Onsager's lower bound for W⁶⁰⁺

W⁶⁰⁺ (silicon-like tungsten) has 14 electrons and a fixed nucleus, with H = Σᵢ(−½∇ᵢ² − 74/rᵢ) + W (continuum, nonrelativistic, atomic units), where W sums 1/rᵢⱼ over 91 pairs. Bound its lowest energy E by replacing W with a one-electron potential.

Bounds are rounded outwards (lower ones down, upper ones up). Gaps and percentages come from the printed numbers.

The Hartree–Fock determinant [Ne] 3s² 3p² ³P gives E ≤ −11255. Its repulsion, 883, is a spherical Hartree energy of 1024 less X = 141 for exchange and self-interaction. Dropping W leaves hydrogenic shells with 2, 8 and 4 electrons, so E ≥ −74²(2/2 + 8/8 + 4/18) ≥ −12169.

Smear each electron into a unit cloud ∝ exp(−|x − xᵢ|²/s²). By Newton's theorem two clouds repel by at most 1/rᵢⱼ, and the 14 clouds minus any screening charge σ have positive Coulomb energy, a square that we drop. If σ is a sum of Gaussians with charges q and radii a,

W ≥ Σᵢu(rᵢ) − D,  u(r) = Σq erf(r/√(a² + s²))/r − 1/(√(2π)s),  D = ΣΣqq′/√(π(a² + a′²)).

The electrons are now independent, so E is at least the sum of the 14 lowest levels of −½∇² − 74/r + u, less D. One Gaussian, with q = 12.5, a = 0.072 and s = 0.032, makes u = 12.5 erf(r/√0.006208)/r − 1/(0.032√(2π)) and D = 12.5²/(0.072√(2π)) ≤ 865.77. Sturm counts bound the levels from below, per electron: 1s² −2576.42, 2s² −566.23, 2p⁶ −555.45, 3s² −243.17, 3p² −238.24, so E ≥ −10580.82 − 865.77 ≥ −11447.

Mean radii run from 0.020 to 0.20, so let each electron take, at each r, the allowed s that makes u largest. Each row refits the parameters (the first four rows start from the later ones), and its gap is measured from −11255.

Gaussians in σ | total charge | allowed widths | E ≥ | gap | gap/X | seconds
1 | 12.5 | 0.032 | −11447 | 192 | 1.36 | 0.6
3 | 14.1 | 0.031 | −11435 | 180 | 1.28 | 0.4
3 | 14.01 | 0.023, 0.057 | −11401 | 146 | 1.04 | 0.6
3 | 14 | 0.018, 0.034, 0.076 | −11389 | 134 | 0.950 | 0.5
1 | 12 | all | −11406 | 151 | 1.07 | 0.4
2 | 13.5 | all | −11382 | 127 | 0.901 | 0.5
3 | 13.9 | all | −11379 | 124 | 0.879 | 1

Of the first row's gap, more Gaussians alone remove 6.3%, free widths alone 21%, and both 35%.

With the single width 0.031, (q, a) = (1.3, 0.033), (7.2, 0.062), (5.6, 0.16) gives D ≤ 897.99 and, per electron, the lower bounds 1s² −2569.34, 2s² −564.97, 2p⁶ −553.71, 3s² −238.71, 3p² −233.87, so E ≥ −10536.04 − 897.99 ≥ −11435.

The last row's (q, a) = (1.8, 0.02), (6.8, 0.061), (5.3, 0.17) gives D ≤ 936.16 (the unrounded sum of self-energies near 64.6, 302, 65.9 and cross terms near 215, 62.9, 225). At a few radii, with one term for each Gaussian and the smeared electron's self-energy last, adding the terms as rounded:

r | best s | u(r) | screened charge 74 − ru
0.01 | 0.014 | 79 + 122 + 35 − 28 = 208 | 71.9
0.02 | 0.016 | 66 + 118 + 35 − 25 = 194 | 70.1
0.05 | 0.026 | 34.9 + 97.1 + 33.8 − 15.3 = 150.5 | 66.5
0.1 | 0.046 | 17.9 + 63.6 + 30.6 − 8.7 = 103.4 | 63.7
0.2 | 0.091 | 9.0 + 33.7 + 22.7 − 4.4 = 61.0 | 61.8
0.5 | 0.25 | 3.58 + 13.52 + 10.39 − 1.60 = 25.89 | 61.1

Its lowest levels, beside those of the bare nucleus:

subshell | electrons | −74²/2n² | level ≥ | running sum
1s | 2 | −2738 | −2545.86 | −5091.72
2s | 2 | −685 | −562.61 | −6216.94
2p | 6 | −685 | −550.47 | −9519.76
3s | 2 | −304 | −232.91 | −9985.58
3p | 2 | −304 | −228.28 | −10442.14

So E ≥ −10442.14 − 936.16 ≥ −11379, and the gap of 124 is 1.1% of the upper bound's size and 14% of the repulsion. Deleting each Gaussian in turn, without refitting, costs 56, 301 and 67.

Evaluating each step in the determinant splits the gap (uncertified):

source | first row | last row
smearing | 95.4 | 56.8
square: clouds about their spherical mean | 82.4 | 65.6
square: that mean minus σ | 12.2 | 0.1
the rest: orbital relaxation, mesh and rounding | 2.0 | 1.5

The hole energy, u minus the potential of σ, stands in for exchange. Per electron:

orbital | ⟨r⟩ | s there | exchange | hole energy | ratio
1s | 0.020 | 0.016 | −25.7 | −38.9 | 1.5
2s | 0.085 | 0.039 | −9.53 | −16.7 | 1.8
2p | 0.072 | 0.034 | −9.39 | −19.0 | 2.0
3s | 0.20 | 0.091 | −3.45 | −7.58 | 2.2
3p | 0.19 | 0.087 | −3.78 | −8.18 | 2.2

Summed over the determinant's electrons, hole energies overshoot exchange by 26, 72 and 17 in shells n = 1, 2 and 3. The gap is 55% of the 3p orbital's binding energy, 226.